Two-mode Dicke model of 2 + 2 qubits with a direct dipole coupling

Qubits with Pauli matrices X, Y, Z form groups of N = 2 and 2, and Σₛ sums over group s. They couple to two untruncated modes through q = a + a†, q′ = b + b† and yₛ = ΣₛXᵢ/√Nₛ. In units of a's quantum,
H = a†a + b†b + 0.75Σ₁Zᵢ + 2Σ₂Zᵢ + 0.5qy₁ + 0.5qy₂ + 0.4q′y₂ − 0.25y₂².
Enclose the ground energy E over all spin sectors, and ⟨q²⟩.

Bounds are rounded outwards (lower ones down, upper ones up), and product states' energies are rounded up. Gaps come from the printed numbers.

With |A|² = A†A, a†a = |a − a†|²/4 + q²/4 − 1/2, so the commuting coordinates x = (q, q′, y₁, y₂) have the potential xᵀKx/4, with K = [1, 0, 1, 1; 0, 1, 0, 0.8; 1, 0, 0, 0; 1, 0.8, 0, −1]. The qubits' splittings are Δ = 1.5, 4. If each group were an oscillator (Holstein–Primakoff), the squared frequencies would be the eigenvalues of diag(1, 1, 1.5, 4)(K + diag(0, 0, 1.5, 4)), so z⁴ − 16.25z³ + 48.44z² − 27.43z − 1.92 = 0 and z ≈ −0.0629, 0.836, 2.91, 12.6. A negative root means that ⟨X⟩ = 0 is unstable at large N, so there is no estimate. A product state with ⟨X⟩ = 0.201, 0.107, and each mode in its best Gaussian state, gives E ≤ −5.750. Ritz's method on 4464 permutation-symmetric states about ⟨X⟩ = 0 gives E ≤ −6.019, a gain of C ≈ 0.269.

From below, subtract |A|²/4 for one operator A on each mode and each qubit, as if the ground state were a Gaussian in x.
For a: A = (a − a†) + 0.719q − 0.101q′ + 0.515y₁ + 0.243y₂. Its commutator leaves (0.719 − 1)/2 = −0.1405.
For b: A = (b − b†) − 0.101q + 0.934q′ + 0.031y₁ + 0.185y₂. Its commutator leaves (0.934 − 1)/2 = −0.033.
For a qubit of group 1: A = −icY + 1.357(X − y₁/√2) + (0.522q + 0.031q′ + 1.252y₁ − 0.027y₂)/√2. Its own X has the weight 1.357 + (1.252 − 1.357)/2 = 1.3045, so c = 1.5/1.3045 ≈ 1.1499 makes the commutator supply 0.75Z. In the sum over the group, Σ(X − y/√N)² = N − y² and its cross terms cancel, so the group costs 2(c² + 1.357²)/4 ≤ 1.582.
For a qubit of group 2: A = −icY + 2.193(X − y₂/√2) + (0.445q + 0.338q′ − 0.05y₁ + 1.926y₂)/√2. Its own X has the weight 2.193 + (1.926 − 2.193)/2 = 2.0595, so c = 4/2.0595 ≈ 1.9422, and the cost is 2(c² + 2.193²)/4 ≤ 4.291.
Let W's rows be the linear forms in x that end each A. What is left of K is
K + diag(0, 0, 1.357², 2.193²) − WᵀW = [0.002329, 0.000361, 0.001552, 0.000992; 0.000361, 0.002238, 0.001149, 0.001602; 0.001552, 0.001149, 0.005259, −0.000776; 0.000992, 0.001602, −0.000776, 0.00577].
That is positive semidefinite, with the nonzero pivots 0.0023, 0.0022, 0.0038, 0.0033, so E ≥ −0.1405 − 0.033 − 1.582 − 4.291 = −6.0465.

With more digits, and with parts of W left out:
restriction | lower bound | gap/C | time
no x in the modes' A (adiabatic) | −6.759 | 2.8 | 20 ms
W diagonal | −7.856 | 6.8 | 10 ms
no q or q′ in the qubits' A | −6.561 | 2.0 | 10 ms
no y in the modes' A | −6.145 | 0.47 | 10 ms
no restriction | −6.043 | 0.089 | 10 ms

Re-optimized squares give H + 0.05q² ≥ −5.944 and H − 0.05q² ≥ −6.209. Subtracting E ≤ −6.019 and dividing shows 1.5 ≤ ⟨q²⟩ ≤ 3.8 in the ground state, where a's vacuum has 1.

With one thing changed, and C taken afresh in each row:
change | product state's ⟨X⟩ | its energy | oscillator estimate | E | gap/C
mode–qubit couplings × 0.25 | 0, 0 | −5.750000 | −5.781072 | [−5.769979, −5.769943] | 0.0018
× 0.5 | 0, 0 | −5.75000 | −5.82386 | [−5.80900, −5.80857] | 0.0073
× 0.75 | 0, 0 | −5.7500 | −5.9130 | [−5.8855, −5.8825] | 0.023
× 1.5 | 0.934, 0.808 | −7.189 | unstable | [−7.508, −7.261] | 3.4
× 2 | 0.981, 0.935 | −10.639 | unstable | [−10.896, −10.662] | 10
each N × 4 | 0.383, 0.239 | −22.275 | unstable | [−22.645, −22.608] | 0.11
each N × 20 | 0.416, 0.27 | −110.443 | unstable | [−110.847, −110.728] | 0.42